Rotational levels of ²³Na⁷⁴Ge up to J = 80

For the ⁴Σ⁻ state of ²³Na⁷⁴Ge, with electron spin ignored, let ρ = r/(2.723 Å) > 0 be the scaled bond length and z = 1 − 1/ρ. At rotational quantum number J, in cm⁻¹,

H_J = 0.1296(−d²/dρ² + J(J + 1)/ρ²) + V, V = 90100z² − 66000z³ − 20000z⁴ − 221000z⁵ + 1700000z⁶.

The constant B = 0.1296 belongs to the reduced mass 17.536 u. V was fitted to CCSD(T)/def2-TZVPP energies from 2.40 to 3.30 Å (rms error 1 cm⁻¹ about its unrounded minimum) and made to keep a single well outside that range; the rounded numbers define H_J.

Bound the lowest eigenvalue E(J) for J ≤ 80, and the rotational constant B₀ = 0.1296⟨1/ρ²⟩ of the J = 0 state. All claims are about this model, not about experiment.

Bounds, including the coefficients of linear ones, the range of B₀'s percentage change and any figure marked "at least", are rounded outwards (lower ones down, upper ones up). Gaps and percentages come from the printed numbers.

By Sturm's theorem V ≥ 75470z² for all z < 1. The right side is Kratzer's potential, 75470/ρ² − 150940/ρ + 75470. Its 1/ρ² term joins the centrifugal one, leaving a Coulomb problem at any J. With g = 75470/0.1296 = 582330.247 and n = ½ + √(g + (J + ½)²),

E(J) ≥ 75470·(1 − g/n²).

At J = 0, n = 763.605823 and E ≥ 98.8; at J = 80, n = 767.839884 and E ≥ 927.7. The curve 75500(z − 0.0001)² − 1, also under V and with its own g = 582561.728, gives a lower bound β on the next level when n is raised by 1.

Trial functions ρ^p exp(−bρ) have rational moments. For J = 0 take p = 833.55 and b = 832, so that (1667.1 − k)⟨zᵏ⁺¹⟩ = (3.1 − 2k)⟨zᵏ⟩ + k⟨zᵏ⁻¹⟩ and ⟨z⟩ = 0.00186, ⟨z²⟩ = 0.000601432, ⟨z³⟩ = 1.908×10⁻⁶, ⟨z⁴⟩ = 1.08×10⁻⁶, ⟨z⁵⟩ = 1.41×10⁻⁹ and ⟨z⁶⟩ = 3.25×10⁻⁹. The kinetic energy is 0.1296·832²/1666.1 = 53.8456 and ⟨V⟩ = 54.1890 − 0.1260 − 0.0216 − 0.0003 + 0.0055. The sum ε, rounded up below, is an upper bound, and with the variance σ² Temple's lower bound is ε − σ²/(β − ε).

J | Kratzer's bound | p | b | ε | σ² | β | Temple's bound
0 | 98.8 | 833.55 | 832 | 107.893 | 5.93 | 294.8 | 107.860
20 | 153.1 | 832.06 | 830 | 162.122 | 6.07 | 348.9 | 162.088
40 | 310.3 | 833.5 | 830 | 319.272 | 5.83 | 505.5 | 319.239
60 | 569.2 | 830.9 | 825 | 578.255 | 5.84 | 763.3 | 578.223
80 | 927.7 | 829.3 | 820 | 937.277 | 5.72 | 1120.3 | 937.244

At J = 80 the gap between the bounds, relative to the rotational energy 829.4, is 1.2% with Kratzer's curve (200 ms) and 0.0040% with Temple's (50 ms, given β). Mixing in the powers ρ^(p−2) to ρ^(p+2) gives [937.266965, 937.266972], or 8.4×10⁻⁷% (4 ms, given β, p and b), and with ρ^(p−4) to ρ^(p+4) the gap is 1.2×10⁻⁷% (6 ms). Those nine functions give 107.883223 ≤ E(0) ≤ 107.883224, 162.112132 ≤ E(20) ≤ 162.112133, 319.262073 ≤ E(40) ≤ 319.262074, 578.245496 ≤ E(60) ≤ 578.245497 and 937.266970 ≤ E(80) ≤ 937.266971.

H_J is linear in λ = J(J + 1), so E is a minimum of linear functions and concave in λ. It lies above the chord from λ = 0 to 6480, and below the line given by the J = 0 trial function, whose ⟨1/ρ²⟩ is 1664²/(1667.1·1666.1). For all 81 values of J at once,

107.883 + 0.127991λ ≤ E(J) ≤ 107.893 + 0.129196λ.

At J = 40 (λ = 1640) this reads 317.78824 ≤ E ≤ 319.77444. The chord loses 1.5 there, against 9.0 for Kratzer's curve.

B₀ is the slope at λ = 0, so it lies between the slopes of the chords on either side. The operator is just as well defined for the unphysical λ = ±¼. Thirteen functions give E ≥ 107.850924560 at λ = −¼, E ≤ 107.883223227 at 0 and E ≥ 107.915521868 at ¼, so 0.12919456 ≤ B₀ ≤ 0.12919467. Zero-point motion thus changes the rotational constant of ²³Na⁷⁴Ge by −0.3129% to −0.3127%. Dunham's first-order estimate, with ω = 2√(0.1296·90100) and a₁ = −66000/90100 − 2, is B + 3B²(1 + a₁)/ω = 0.12919606, too high by at least 1.3×10⁻⁶.

Concavity also makes the rigid rotor E(0) + B₀λ an upper bound. Its certified excess, beside the usual centrifugal estimate (0.1296²/90100)λ², is:

J | excess | estimate
20 | [0.032805, 0.032854] | 0.0328839
40 | [0.50022, 0.50041] | 0.501387
60 | [2.48981, 2.49023] | 2.49717
80 | [7.79700, 7.79772] | 7.8277

At J = 80 the estimate is too high by at least 0.029.

Gaps and ratios use the printed bounds unless stated. Intermediate decimals and uncertified values are each rounded from full precision.